Lowest level of a dodecomino with free and hard walls

· · A · ·
B C D E F
G H I J ·
· · K L ·

In the union of these 12 unit squares, a particle has the energy ∫|∇ψ|² + ∮αψ², so that ∂ψ/∂n + αψ = 0 on the boundary. Here α = ∞ (hard, ψ = 0) along the left of BG and the left of K; and α = 0 (free, or Neumann) on every other wall. Bound the lowest eigenvalue λ, in the continuum. Where is the coarse lower bound's slack?

Bounds are rounded outwards (lower ones down, upper ones up). Gaps come from the printed bounds.

Along a straight run of squares, the energy per unit probability is at least the lowest level of an interval with the same length and end coefficients.

direction | runs | length | α at the ends | level ≥
along x | A | 1 | 0, 0 | 0
along x | BCDEF | 5 | 0, ∞ | 0.098
along x | GHIJ | 4 | 0, ∞ | 0.154
along x | KL | 2 | 0, ∞ | 0.616
along y | ADIK | 4 | 0, 0 | 0
along y | BG, CH | 2 | 0, 0 | 0
along y | EJL | 3 | 0, 0 | 0
along y | F | 1 | 0, 0 | 0

No square's two runs are cheaper than A's, so slicing gives only λ ≥ 0.

From above, try a piecewise bilinear ψ with these corner values:

 ·  · 15 14  ·  ·
 0  5 11 14 17 19
 0  4  8 12 16 19
 0  3  0  9 11  ·
 ·  ·  0  7 10  ·

Summed over A to L, ∫|∇ψ|² = (46 + 124 + 178 + 112 + 88 + 40 + 76 + 172 + 460 + 154 + 394 + 52)/6 = 316 and ∫ψ² = (6580 + 244 + 1852 + 4612 + 7876 + 11362 + 148 + 580 + 2116 + 5260 + 772 + 3106)/36 = 3709/3. So λ ≤ 948/3709 ≤ 0.2556.

Hersch's method gives each shared edge its own number p, and adds p∫ψ² over that edge to the energy on one side and −p∫ψ² on the other, which changes nothing in total. Each square then separates into intervals with these Robin coefficients at their ends (α at walls), and λ is at least the lowest square's level. The table gives each interval's two coefficients and its ground state, with rounded constants and coordinates measured within the square, and adds up the exact levels, each rounded down.

square | x ends: ground state | y ends: ground state | level ≥
A | (0, 0): 1 | (0.2, 0): cos(0.433(1−y)) | 0.187
B | (∞, −0.96): sin(0.345x) | (0.07, 0): cos(0.262(1−y)) | 0.119 + 0.068 = 0.187
C | (0.96, −0.48): sin(0.129x + 0.13) | (0.19, 0): cos(0.423(1−y)) | 0.016 + 0.178 = 0.194
D | (0.48, −0.15): cos(0.482x − 0.78) | (0.19, −0.2): cosh(0.219y + 1.3) | 0.232 − 0.049 = 0.183
E | (0.15, −0.2): cosh(0.285x + 0.58) | (0.29, 0): cos(0.514(1−y)) | −0.082 + 0.264 = 0.182
F | (0.2, 0): cos(0.433(1−x)) | (0, 0): 1 | 0.187
G | (∞, −0.91): sin(0.515x) | (0, −0.07): cosh(0.268y) | 0.265 − 0.072 = 0.193
H | (0.91, −0.22): cos(0.629x − 0.97) | (0, −0.19): cosh(0.450y) | 0.396 − 0.203 = 0.193
I | (0.22, −0.34): cosh(0.450x + 0.53) | (0.82, −0.19): cos(0.625y − 0.92) | −0.203 + 0.390 = 0.187
J | (0.34, 0): cos(0.552(1−x)) | (0.24, −0.29): cosh(0.349y + 0.84) | 0.304 − 0.122 = 0.182
K | (∞, −0.53): sin(1.13x) | (0, −0.82): cosh(1.05y) | 1.284 − 1.101 = 0.183
L | (0.53, 0): cos(0.670(1−x)) | (0, −0.24): cosh(0.510y) | 0.448 − 0.261 = 0.187

Hence λ ≥ 0.182, set by E and J. Subdividing tightens this. Each row below uses the optimal p on its grid for the lower bound, and Rayleigh–Ritz with piecewise biquadratic functions for the upper one. Graded parts grow as 1:3:5:… from both ends.

parts per side | numbers p | functions | lower | upper | gap/upper | time
1 | 15 | 59 | 0.186 | 0.229 | 19% | 9 ms
2 equal | 78 | 215 | 0.196 | 0.223 | 12% | 20 ms
4 graded | 348 | 815 | 0.205 | 0.218 | 6.0% | 50 ms
8 graded | 1464 | 3167 | 0.2107 | 0.2158 | 2.4% | 0.2 s
16 graded | 6000 | 12479 | 0.2129 | 0.2150 | 0.98% | 0.9 s

With undivided squares, the best p makes all 12 levels equal, and their Lagrange multipliers act as probabilities. On the best trial state the 12 inequalities have a total slack of 0.2150 − 0.186 ≈ 0.029. The shares, uncertified, are:

square | multiplier | trial probability | slack
F | 22.6% | 24.4% | 2.0%
E | 16.5% | 17.2% | 1.4%
A | 15.0% | 15.3% | 4.9%
J | 10.6% | 10.9% | 2.1%
D | 10.9% | 10.7% | 3.5%
L | 6.9% | 6.5% | 0.9%
I | 6.4% | 5.5% | 37.7%
C | 4.4% | 4.3% | 2.7%
H | 3.4% | 2.3% | 29.3%
K | 2.0% | 1.8% | 15.1%
B | 0.7% | 0.6% | 0.2%
G | 0.6% | 0.5% | 0.2%